Counting the levels of a Martin-type power law for strangeonium

In the continuum in three dimensions, H = −2∇² + V(r), in GeV and GeV⁻¹, for two quarks of mass 0.5, with V(r) = 7r^(1/10) − 8. For E = 2, 1.7 and 1.4, limit the number N(ℓ) of levels below E with angular momentum ℓ, and the total Σ(2ℓ + 1)N(ℓ).

Limits and their constants are rounded outwards to the digits shown (lower ones down, upper ones up), before being turned into whole counts. The tables' limits and the percentages come from the printed numbers.

In t = ln r, N(ℓ) counts the levels of −d²/dt² − q below −λ², where λ = ℓ + ½ and q = r²(E − V)/2. At E = 2, q = 5r² − 3.5r^(21/10), which peaks at r ≈ 22 and vanishes at 35.4. As q ≤ 112.47 ≤ 11.5², only ℓ ≤ 10 can count (Hardy). Each nodal interval needs its own share of ∫q₊^p dt, where q₊ = max(q, 0) (Bargmann for p = 1, otherwise Glaser–Martin–Grosse–Thirring):
∫q₊ dt ≈ 149.20, times 1/2, gives N ≤ 74.60/λ
∫q₊² dt ≈ 11401, times 3/16, gives N ≤ 2138/λ³
∫q₊⁴ dt ≈ 9.9885×10⁷, times 945/8192, gives N ≤ 11530000/λ⁷
∫√q₊ dt ≈ 21.394, times 2/π, gives N ≤ 13.62, as V is monotonic (Calogero–Cohn)
Solvable wells in t, with y ∝ r^b, give both limits. Morse's c + A(2y − y²) has ⌈(√A − √(λ² − c))/|b| − ½⌉ levels. Pöschl and Teller's c + Ay/(1 + y)² has ⌈(√(A + b²/4) − 2√(λ² − c))/b − ½⌉ levels. A negative count means none. Interval arithmetic proves:
(a) Aimed at ℓ = 0, y = (r/22)^(3/2) allows q ≥ −1 + 110(2y − y²), so N ≥ ⌈6.492 − 2√(λ² + 1)/3⌉.
(b) Aimed at ℓ = 7, y = (r/20)⁴ allows q ≤ 42.48 + 316y/(1 + y)², so N ≤ ⌈3.973 − √(λ² − 42.48)/2⌉ for λ² > 42.48.
(c) Aimed at ℓ = 0, y = r/19 allows q ≤ 120(2y − y²), so N ≤ ⌈10.455 − λ⌉.
The table has the three integral limits that depend on λ, which are to be rounded down, and the lettered ones, which are to be rounded up. Then come the range that all the limits prove, Calogero and Cohn's included, and the true N from a validated node count.
ℓ | p=1 | p=2 | p=4 | (a) | (b) | (c) | proved | N
0 | 149.2 | 17200 | 1480000000 | 5.74 | none | 9.96 | 6–10 | 7
1 | 49.8 | 634 | 675000 | 5.29 | none | 8.96 | 6–9 | 6
2 | 29.9 | 137 | 18900 | 4.69 | none | 7.96 | 5–8 | 5
3 | 21.4 | 49.9 | 1800 | 4.06 | none | 6.96 | 5–7 | 5
4 | 16.6 | 23.5 | 309 | 3.41 | none | 5.96 | 4–6 | 4
5 | 13.6 | 12.9 | 75.8 | 2.76 | none | 4.96 | 3–5 | 3
6 | 11.5 | 7.79 | 23.6 | 2.10 | none | 3.96 | 3–4 | 3
7 | 9.95 | 5.07 | 8.64 | 1.44 | 2.12 | 2.96 | 2–3 | 2
8 | 8.78 | 3.49 | 3.60 | 0.78 | 1.25 | 1.96 | 1–2 | 1
9 | 7.86 | 2.50 | 1.66 | 0.12 | 0.52 | 0.96 | 1 | 1
10 | 7.11 | 1.85 | 0.82 | −0.54 | −0.14 | −0.04 | 0 | 0
The total, 259, is bracketed by 6 + 18 + 25 + 35 + 36 + 33 + 39 + 30 + 17 + 19 = 258 and 10 + 27 + 40 + 49 + 54 + 55 + 52 + 45 + 34 + 19 = 385. For ℓ ≤ 10, Bargmann alone allows 1569, and all the integrals 693. Numerically, as λ rises from ½, N drops at λ ≈ 0.57, 2.25, 3.86, 5.41, 6.92, 8.41 and 9.88. These have Σλ ≈ 37.30 and Σλ³ ≈ 2118, which are 50% and 99% of their Lieb–Thirring limits, 74.60 and 2138.

At E = 1.7, q = 4.85r² − 3.5r^(21/10), which peaks at r ≈ 16 and vanishes at 26.1. As q ≤ 59.33 ≤ 8.5², only ℓ ≤ 7 can count. The integrals are about 78.698, 3172.26, 7732600 and 15.538, so N ≤ 39.35/λ, 594.8/λ³, 892100/λ⁷ and 9.90.
(a) Aimed at ℓ = 0, y = (r/16)^(3/2) allows q ≥ −0.86 + 60(2y − y²), so N ≥ ⌈4.663 − 2√(λ² + 0.86)/3⌉.
(b) Aimed at ℓ = 5, y = (r/15)³ allows q ≤ 13.71 + 188y/(1 + y)², so N ≤ ⌈4.098 − 2√(λ² − 13.71)/3⌉ for λ² > 13.71.
(c) Aimed at ℓ = 0, y = r/15 allows q ≤ 60(2y − y²), so N ≤ ⌈7.246 − λ⌉.
ℓ | p=1 | p=2 | p=4 | (a) | (b) | (c) | proved | N
0 | 78.7 | 4760 | 115000000 | 3.96 | none | 6.75 | 4–7 | 5
1 | 26.3 | 177 | 52300 | 3.48 | none | 5.75 | 4–6 | 4
2 | 15.8 | 38.1 | 1470 | 2.88 | none | 4.75 | 3–5 | 3
3 | 11.3 | 13.9 | 139 | 2.24 | none | 3.75 | 3–4 | 3
4 | 8.75 | 6.53 | 23.9 | 1.59 | 2.40 | 2.75 | 2–3 | 2
5 | 7.16 | 3.58 | 5.86 | 0.94 | 1.39 | 1.75 | 1–2 | 2
6 | 6.06 | 2.17 | 1.82 | 0.28 | 0.54 | 0.75 | 1 | 1
7 | 5.25 | 1.41 | 0.67 | −0.38 | −0.25 | −0.25 | 0 | 0
The total, 106, is bracketed by 4 + 12 + 15 + 21 + 18 + 11 + 13 = 94 and 7 + 18 + 25 + 28 + 27 + 22 + 13 = 140.

At E = 1.4, q = 4.7r² − 3.5r^(21/10), which peaks at r ≈ 12 and vanishes at 19.1. As q ≤ 30.67 ≤ 6.5², only ℓ ≤ 5 can count. The integrals are about 40.686, 847.86, 552380 and 11.172, so N ≤ 20.35/λ, 159.0/λ³, 63730/λ⁷ and 7.12.
(a) Aimed at ℓ = 0, y = (r/12)^(3/2) allows q ≥ −0.18 + 29(2y − y²), so N ≥ ⌈3.090 − 2√(λ² + 0.18)/3⌉.
(b) Aimed at ℓ = 4, y = (r/11)⁴ allows q ≤ 12.94 + 76y/(1 + y)², so N ≤ ⌈1.737 − √(λ² − 12.94)/2⌉ for λ² > 12.94.
(c) Aimed at ℓ = 0, y = r/11 allows q ≤ 31(2y − y²), so N ≤ ⌈5.068 − λ⌉.
ℓ | p=1 | p=2 | p=4 | (a) | (b) | (c) | proved | N
0 | 40.7 | 1280 | 8160000 | 2.65 | none | 4.57 | 3–5 | 3
1 | 13.6 | 47.2 | 3730 | 2.05 | none | 3.57 | 3–4 | 3
2 | 8.14 | 10.2 | 105 | 1.39 | none | 2.57 | 2–3 | 2
3 | 5.82 | 3.71 | 9.91 | 0.73 | none | 1.57 | 1–2 | 1
4 | 4.53 | 1.75 | 1.71 | 0.07 | 0.39 | 0.57 | 1 | 1
5 | 3.70 | 0.96 | 0.42 | −0.59 | −0.34 | −0.43 | 0 | 0
The total, 38, is bracketed by 3 + 9 + 10 + 7 + 9 = 38 and 5 + 12 + 15 + 14 + 9 = 55.